Handy–Bessis bounds for the potential −1/r + r⁶ (three dimensions, ℓ = 0)

A particle in three dimensions has H = ½p² + V(r), with V = −1/r + r⁶ and ħ = m = 1. Its angular momentum is ℓ = 0. Bound the lowest level of this sector, E₀.

Bounds, including derived ones, are rounded outwards (lower ones down, upper ones up). Widths come from the printed numbers.

The reduced radial function u obeys −0.5u″ + Uu = Eu, with U = V, and vanishes at the origin like r. The lowest state has no node, so μₜ = ∫rᵗ Gu dr, with G = r, are the moments of a positive measure. For a test function Gh, (H − E)Gh = GR with
  R = −0.5h″ − r⁻¹h′ + (r⁶ − r⁻¹ − E)h.
At E = E₀, ∫GRu dr = 0. Taking h = rᵗ gives
  μₜ₊₆ − Eμₜ − μₜ₋₁ − 0.5t(t + 1)μₜ₋₂ = 0
With μ₀ = 1, in terms of E, μ₁, μ₋₁, μ₂ and μ₃,
  μ₆ = E + μ₋₁
  μ₇ = 1 + Eμ₁ + μ₋₁
  μ₈ = 3 + μ₁ + Eμ₂
  μ₉ = 6μ₁ + μ₂ + Eμ₃

Their Hankel matrix must be positive, also when weighted by r⁻¹. For instance,
  μ₄μ₆ − μ₅² = Eμ₄ + μ₄μ₋₁ − μ₅² ≥ 0
  μ₅μ₇ − μ₆² = −E² + μ₅ − 2Eμ₋₁ + Eμ₁μ₅ + μ₅μ₋₁ − μ₋₁² ≥ 0
Where that fails, some h has R > 0, which the integral above forbids at E₀. At E = 0.3,
  h = r² − 3.5r + 3.15
  h′ = 2r − 3.5
  h″ = 2
  R = r⁸ − 3.5r⁷ + 3.15r⁶ − 0.3r² + 0.05r − 0.445 + 0.35r⁻¹
R is positive for r > 0, with minimum 0.082 at r ≈ 0.722. As h > 0 too, the local energy E + R/h exceeds E, and E₀ > 0.3 (Barta).
At E = 1,
  h = r⁴ − 4.5r³ + 4r² + 6r − 7.9
  h′ = 4r³ − 13.5r² + 8r + 6
  h″ = 12r² − 27r + 8
  R = r¹⁰ − 4.5r⁹ + 4r⁸ + 6r⁷ − 7.9r⁶ − r⁴ + 3.5r³ − 9.5r² + 17r − 10.1 + 1.9r⁻¹
R is positive for r > 0, with minimum 0.084 at r ≈ 0.437. Here h changes sign at r ≈ 1.52. Kept only where h < 0, so that hR < 0, the test function is a trial state of energy below E, so E₀ < 1.
The table has the best bounds found as more moments are used, each with an exactly checked h. Diagonalization guides the search for E. The interval's width is relative to the first excitation energy in this sector, E₁ − E₀ ≈ 6.20.

moments up to | matrix size | E₀ | width | seconds
r⁶ | 4 | none | — | 0.02
r⁸ | 5 | ≥ 0.45 | — | 0.03
r¹⁰ | 6 | [0.58, 0.91] | 0.053 | 0.04
r¹² | 7 | [0.66, 0.779] | 0.019 | 0.05
r¹⁴ | 8 | [0.727, 0.757] | 0.0048 | 0.06
r¹⁶ | 9 | [0.730, 0.7370] | 0.0011 | 0.07
r²⁰ | 11 | [0.73529, 0.73563] | 5.5×10⁻⁵ | 0.1
r²⁴ | 13 | [0.735552, 0.735566] | 2.3×10⁻⁶ | 0.2
r²⁸ | 15 | [0.73556021, 0.73556087] | 1.1×10⁻⁷ | 0.2

With moments up to r¹⁰: without the matrix weighted by r⁻¹, only E₀ ≥ 0.58 is found. Any positive factor may multiply both the measure and the test function, which changes the recursion. With moments up to r¹⁰, and factors scaled to the diagonalized state's size:

factor | E₀ | width
exp(−r) | [0.63, 1.3] | 0.11
exp(−2r) | [0.46, 1.3] | 0.14
exp(−6r) | [0.41, 2.6] | 0.35
exp(−0.6r²) | [0.67, 1.03] | 0.058
exp(−1.6r²) | [0.59, 0.82] | 0.037
exp(−4r²) | [−13.7, 2.4] | 2.6

With the factor exp(−1.6r²),
  R = −0.5h″ + (3.2r − r⁻¹)h′ + (r⁶ − 5.12r² + 4.8 − r⁻¹ − E)h
  μₜ₊₆ − 5.12μₜ₊₂ + [1.6(2t + 3) − E]μₜ − μₜ₋₁ − 0.5t(t + 1)μₜ₋₂ = 0
At E = 0.54,
  h = r⁴ − 10r³ + 30r² − 23r + 22
  h′ = 4r³ − 30r² + 60r − 23
  h″ = 12r² − 60r + 60
  R = r¹⁰ − 10r⁹ + 30r⁸ − 23r⁷ + 16.88r⁶ + 51.2r⁵ − 136.54r⁴ − 21.84r³ + 207.16r² − 141.58r + 26.72 + r⁻¹
R is positive for r > 0, with minimum 0.10 at r ≈ 0.562. Also h > 0, so E₀ > 0.54.
At E = 0.86,
  h = r⁴ − 4r² + 3.5r − 4.3
  h′ = 4r³ − 8r + 3.5
  h″ = 12r² − 8
  R = r¹⁰ − 4r⁸ + 3.5r⁷ − 9.42r⁶ + 37.22r⁴ − 18.92r³ − 29.344r² + 28.99r − 8.442 + 0.8r⁻¹
R is positive for r > 0, with minimum 0.018 at r ≈ 0.245. Here h changes sign at r ≈ 1.84, so E₀ < 0.86.

moments up to | E₀ with this factor | width | seconds
r⁶ | none | — | 0.02
r⁸ | [0.08, 2.0] | 0.31 | 0.03
r¹⁰ | [0.59, 0.82] | 0.037 | 0.04
r¹² | [0.706, 0.757] | 0.0082 | 0.05
r¹⁴ | [0.7336, 0.746] | 0.0020 | 0.07
r¹⁶ | [0.7337, 0.73603] | 3.8×10⁻⁴ | 0.08
r²⁰ | [0.735537, 0.73563] | 1.5×10⁻⁵ | 0.1
r²⁴ | [0.7355596, 0.7355629] | 5.3×10⁻⁷ | 0.2
r²⁸ | [0.73556039, 0.73556051] | 1.9×10⁻⁸ | 0.3

Let E* be the lowest level for ℓ = 1. With test functions r² exp(−1.6r²) h,
  R = −0.5h″ + (3.2r − 2r⁻¹)h′ + (r⁶ − 5.12r² + 8 − r⁻¹ − E)h
  μₜ₊₆ − 5.12μₜ₊₂ + [1.6(2t + 5) − E]μₜ − μₜ₋₁ − 0.5t(t + 3)μₜ₋₂ = 0
  μ₆ = −8 + E + μ₋₁ + 5.12μ₂
  μ₇ = 1 − 11.2μ₁ + Eμ₁ + 2μ₋₁ + 5.12μ₃
  μ₈ = 5 + μ₁ − 14.4μ₂ + Eμ₂ + 5.12μ₄
At E = 3.4,
  h = r⁴ − 7r³ + 15r² − 9r + 9
  h′ = 4r³ − 21r² + 30r − 9
  h″ = 12r² − 42r + 30
  R = r¹⁰ − 7r⁹ + 15r⁸ − 9r⁷ + 3.88r⁶ + 35.84r⁵ − 59.4r⁴ − 54.32r³ + 111.92r² − 22.2r − 24.6 + 9r⁻¹
R is positive for r > 0, with minimum 0.11 at r ≈ 1.02. Also h > 0, so E* > 3.4.
At E = 3.86,
  h = r⁴ − 1.6r³ + 0.15r² + 0.23r − 1.6
  h′ = 4r³ − 4.8r² + 0.3r + 0.23
  h″ = 12r² − 9.6r + 0.3
  R = r¹⁰ − 1.6r⁹ + 0.15r⁸ + 0.23r⁷ − 6.72r⁶ + 8.192r⁵ + 16.172r⁴ − 24.1616r³ − 2.627r² + 15.9382r − 7.604 + 1.14r⁻¹
R is positive for r > 0, with minimum 0.030 at r ≈ 0.828. Here h changes sign at r ≈ 1.74, so E* < 3.86.
Moments up to r²⁸ put E* in [3.75845024, 3.75845043], and E* − E₀ in [3.02288973, 3.02289004].